A one-dimensional mixture of five Bose gases with contact repulsion

Spinless particles fill an infinite line, with ħ = 1, total density 1 and pair potentials λc δ(x − x′). We bound the ground-state energy per particle, E, at λ = 0.02, 0.1, 0.5 and 5.

Species | Density | Mass | c with A | c with B | c with C | c with D | c with E
A (boson) | 0.1 | 1 | 6 | 2 | 0 | 4 | 0
B (boson) | 0.3 | 1 | 2 | 4 | 4 | 0 | 0
C (boson) | 0.2 | 1 | 0 | 4 | 5 | 4 | 2
D (boson) | 0.2 | 1 | 4 | 0 | 4 | 5 | 3
E (boson) | 0.2 | 1 | 0 | 0 | 2 | 3 | 6

Bounds on E and e(γ) are rounded outwards (lower ones down, upper ones up). Gaps come from the printed numbers.

A Lieb–Liniger gas of density n, inverse mass μ and coupling g has the energy density μn³e(γ)/2, with γ = g/(μn). Here e rises from γ at weak coupling to π²/3, and is enclosed from its integral equation, at the unrounded γ. The lowest state of any symmetry is bosonic, so this is a lower bound for any set of species that share μ and g. Split H into such pieces, where the μ's of those that hold a species add to at most its 1/mass, and the g's of those that hold a pair to at most its λc. The pieces' energies add to a lower bound.

λ | Piece | n | μ | g | γ | e(γ) ≥ | Energy
0.02 | CDE | 0.6 | 0.36 | 0.04 | 0.185 | 0.15357 | 0.005971
0.02 | AB | 0.4 | 0.36 | 0.02 | 0.139 | 0.11816 | 0.001361
0.02 | AD | 0.3 | 0.41 | 0.04 | 0.325 | 0.25330 | 0.001402
0.02 | BC | 0.5 | 0.637 | 0.06 | 0.188 | 0.15597 | 0.006210
0.02 | DE | 0.4 | 0.223 | 0.02 | 0.224 | 0.18239 | 0.001302
0.02 | A | 0.1 | 0.23 | 0.06 | 2.61 | 1.2438 | 0.000143
0.02 | E | 0.2 | 0.417 | 0.06 | 0.719 | 0.49349 | 0.000823
So E ≥ 0.01721. Unused coupling: AB 0.02, AD 0.04, BC 0.02, CD 0.04.
0.1 | CDE | 0.6 | 0.39 | 0.2 | 0.855 | 0.5658 | 0.02383
0.1 | AB | 0.4 | 0.39 | 0.1 | 0.641 | 0.4494 | 0.00561
0.1 | AD | 0.3 | 0.4 | 0.2 | 1.67 | 0.9283 | 0.00501
0.1 | BC | 0.5 | 0.61 | 0.3 | 0.984 | 0.6310 | 0.02406
0.1 | DE | 0.4 | 0.21 | 0.1 | 1.19 | 0.7290 | 0.00490
0.1 | A | 0.1 | 0.21 | 0.3 | 14.3 | 2.543 | 0.00027
0.1 | E | 0.2 | 0.4 | 0.3 | 3.75 | 1.531 | 0.00245
So E ≥ 0.0661. Unused coupling: AB 0.1, AD 0.2, BC 0.1, CD 0.2.
0.5 | CDE | 0.6 | 0.46 | 1 | 3.62 | 1.503 | 0.0747
0.5 | AB | 0.4 | 0.48 | 0.63 | 3.28 | 1.423 | 0.0219
0.5 | AD | 0.3 | 0.27 | 0.87 | 10.7 | 2.360 | 0.0086
0.5 | BC | 0.5 | 0.516 | 1.37 | 5.31 | 1.818 | 0.0586
0.5 | CD | 0.4 | 0.021 | 0.13 | 15.5 | 2.589 | 0.0017
0.5 | DE | 0.4 | 0.242 | 0.5 | 5.17 | 1.795 | 0.0139
0.5 | A | 0.1 | 0.25 | 1.5 | 60.0 | 3.081 | 0.0004
0.5 | E | 0.2 | 0.298 | 1.5 | 25.2 | 2.826 | 0.0034
So E ≥ 0.183. Unused coupling: AB 0.37, AD 1.13, BC 0.63, CD 0.87.
5 | CDE | 0.6 | 0.975 | 10 | 17.1 | 2.644 | 0.2784
5 | AB | 0.4 | 0.975 | 10 | 25.6 | 2.833 | 0.0884
5 | BC | 0.5 | 0.0245 | 10 | 816 | 3.273 | 0.0050
5 | DE | 0.4 | 0.0245 | 5 | 510 | 3.264 | 0.0026
5 | A | 0.1 | 0.025 | 20 | 8000 | 3.288 | 0.00004
5 | C | 0.2 | 0.0005 | 5 | 50000 | 3.288 | 7×10⁻⁶
5 | D | 0.2 | 0.0005 | 10 | 100000 | 3.288 | 7×10⁻⁶
5 | E | 0.2 | 0.0005 | 15 | 150000 | 3.288 | 7×10⁻⁶
So E ≥ 0.374. Unused coupling: AD 20, BC 10, CD 10.

From above, a group of species shares one Lieb–Liniger wavefunction, with μ averaged over its particles and g over its pairs. Groups that overlap are independent, and add the mean field λc n n′ for each two of their species. Separate domains divide the line; n is then the density inside one, and its energy is weighted by its share.

λ | Group | Domain (share) | n | μ | g | γ | e(γ) ≤ | Energy
0.02 | A | 1 (0.33) | 10/33 | 1 | 0.12 | 0.396 | 0.3004 | 0.001379
0.02 | C | 1 (0.33) | 20/33 | 1 | 0.1 | 0.165 | 0.1384 | 0.005084
0.02 | B | 2 (0.67) | 30/67 | 1 | 0.08 | 0.179 | 0.1487 | 0.004472
0.02 | D | 2 (0.67) | 20/67 | 1 | 0.1 | 0.335 | 0.2600 | 0.002317
0.02 | E | 2 (0.67) | 20/67 | 1 | 0.12 | 0.402 | 0.3043 | 0.002712
Mean field adds 0.003582, so E ≤ 0.01955.
0.1 | A | 1 (0.33) | 10/33 | 1 | 0.6 | 1.98 | 1.044 | 0.00479
0.1 | C | 1 (0.33) | 20/33 | 1 | 0.5 | 0.825 | 0.5504 | 0.02022
0.1 | B | 2 (0.67) | 30/67 | 1 | 0.4 | 0.893 | 0.5859 | 0.01762
0.1 | DE | 2 (0.67) | 40/67 | 1 | 0.425 | 0.712 | 0.4894 | 0.03489
So E ≤ 0.0776.
0.5 | A | 1 (0.32) | 5/16 | 1 | 3 | 9.60 | 2.282 | 0.0111
0.5 | C | 1 (0.32) | 0.625 | 1 | 2.5 | 4.00 | 1.585 | 0.0619
0.5 | B | 2 (0.68) | 15/34 | 1 | 2 | 4.53 | 1.688 | 0.0493
0.5 | DE | 2 (0.68) | 10/17 | 1 | 2.125 | 3.61 | 1.502 | 0.1039
So E ≤ 0.227.
5 | A | 1 (0.32) | 5/16 | 1 | 30 | 96.0 | 3.158 | 0.0154
5 | C | 1 (0.32) | 0.625 | 1 | 25 | 40.0 | 2.985 | 0.1166
5 | B | 2 (0.68) | 15/34 | 1 | 20 | 45.3 | 3.019 | 0.0881
5 | DE | 2 (0.68) | 10/17 | 1 | 21.25 | 36.1 | 2.955 | 0.2045
So E ≤ 0.425.

Method | λ = 0.02 | λ = 0.1 | λ = 0.5 | λ = 5
E ≥, pieces of one species (0.04 s per λ) | 0.00787 | 0.0267 | 0.058 | 0.081
E ≥, pieces of up to two species (0.1 s) | 0.01575 | 0.0596 | 0.159 | 0.283
E ≥, pieces of up to three species (0.1 s) | 0.01721 | 0.0661 | 0.183 | 0.374
E ≥, pieces of up to four species (0.1 s) | 0.01721 | 0.0661 | 0.183 | 0.374
E ≥, pieces of up to five species (0.1 s) | 0.01721 | 0.0661 | 0.183 | 0.374
E ≤, all independent | 0.02268 | 0.1008 | 0.429 | 3.782
E ≤, one group | 0.02306 | 0.1020 | 0.383 | 1.236
E ≤, all apart | 0.04331 | 0.1815 | 0.601 | 1.408
E ≤, best grouping | 0.01955 | 0.0776 | 0.227 | 0.425
best gap/upper bound | 12% | 15% | 19% | 12%